Sums of squares for the compass chain in a field

Each cell n ∈ ℤ has two spins ½, with Pauli matrices (Xₙ, Yₙ, Zₙ) and (X′ₙ, Y′ₙ, Z′ₙ), and

H = Σₙ [−XₙX′ₙ − 0.5 Z′ₙZₙ₊₁ − 1.5 (Zₙ + Z′ₙ)].

Bound the ground-state energy per cell, e, by writing H as a constant plus squares.

Bounds are rounded outwards (lower ones down, upper ones up), but values after ≈ are rounded to the nearest. Gaps come from the printed numbers.

Term by term, e ≥ −4.5. Anticommuting terms do better: (−X₁X′₁ − 1.5Z′₁)² = 3.25, which leaves −1.5Z₁ and −0.5Z′₁Z₂, so e ≥ −1.5 − √3.25 − 0.5 ≥ −3.803.

A square A†A has a nonnegative mean, and a Pauli string's lies in [−1, 1]. Write ≃ for equality once summed over translates.
A = 7 − 3Z₂ − 3Z′₂ − Z′₁Z₂ − 2X₂X′₂ has A†A = 72 + 6Z′₁ − 42Z₂ − 42Z′₂ − 14Z′₁Z₂ − 28X₂X′₂ + 18Z₂Z′₂ + 6Z′₁Z₂Z′₂ ≃ 72 − 42Z₁ − 36Z′₁ − 28X₁X′₁ + 18Z₁Z′₁ − 14Z′₁Z₂ + 6Z′₁Z₂Z′₂.
The summand of H is then ≃ (1/28) A†A − 18/7 − (3/14) Z′₁ − (9/14) Z₁Z′₁ − (3/14) Z′₁Z₂Z′₂, so e ≥ −18/7 − 3/14 − 9/14 − 3/14 = −51/14 ≈ −3.6429.

A better choice:
B = 9 − 8Z′₁ − 2X₁X′₁ − Z′₁Z₂ has B†B = 150 − 144Z′₁ + 16Z₂ − 36X₁X′₁ − 18Z′₁Z₂ ≃ 150 + 16Z₁ − 144Z′₁ − 36X₁X′₁ − 18Z′₁Z₂.
C = 7 − 6Z₂ − Z′₁Z₂ − 2X₂X′₂ has C†C = 90 + 12Z′₁ − 84Z₂ − 14Z′₁Z₂ − 28X₂X′₂ ≃ 90 − 84Z₁ + 12Z′₁ − 28X₁X′₁ − 14Z′₁Z₂.
The summand of H is then ≃ (3/248) B†B + (5/248) C†C − 225/62, so e ≥ −225/62 ≈ −3.6290.

Matrix-product states of bond dimension χ give e ≤ −3.623619 (χ = 2 to 32). From its unrounded means, the best has ⟨B†B⟩ = 0.157 and ⟨C†C⟩ = 0.174. With their weights these contribute 0.00190 + 0.00351 = 0.00541, which up to rounding is its excess over −225/62. The best product state found has −3.500000, which puts the correlation energy at about 0.123619. Gaps to −3.623619 below are fractions of that.

A semidefinite program finds the best squares built from all strings, of limited length, in a window of sites (ordered 1, 1′, 2, …), with leftover terms of H bounded by their size:

most factors | most sites spanned | window | strings | e ≥ | gap | time
1 | 1 | 4 | 13 | −3.663 | 32% | 0.02 s
1 | 1 | 12 | 37 | −3.663 | 32% | 0.02 s
2 | 2 | 4 | 40 | −3.623700 | 0.066% | 0.03 s
2 | 2 | 10 | 112 | −3.623629 | 0.0081% | 0.07 s
2 | 3 | 6 | 100 | −3.623621 | 0.0016% | 0.06 s

So −3.623621 ≤ e ≤ −3.623619. The lower bound comes from the row (2, 3, 6), by a separate certificate that is not printed.

uncertified mean | best row's optimum | trial state
XₙX′ₙ | 0.245 | 0.245
Z′ₙZₙ₊₁ | 0.940 | 0.940
Zₙ | 0.970 | 0.970
Z′ₙ | 0.970 | 0.970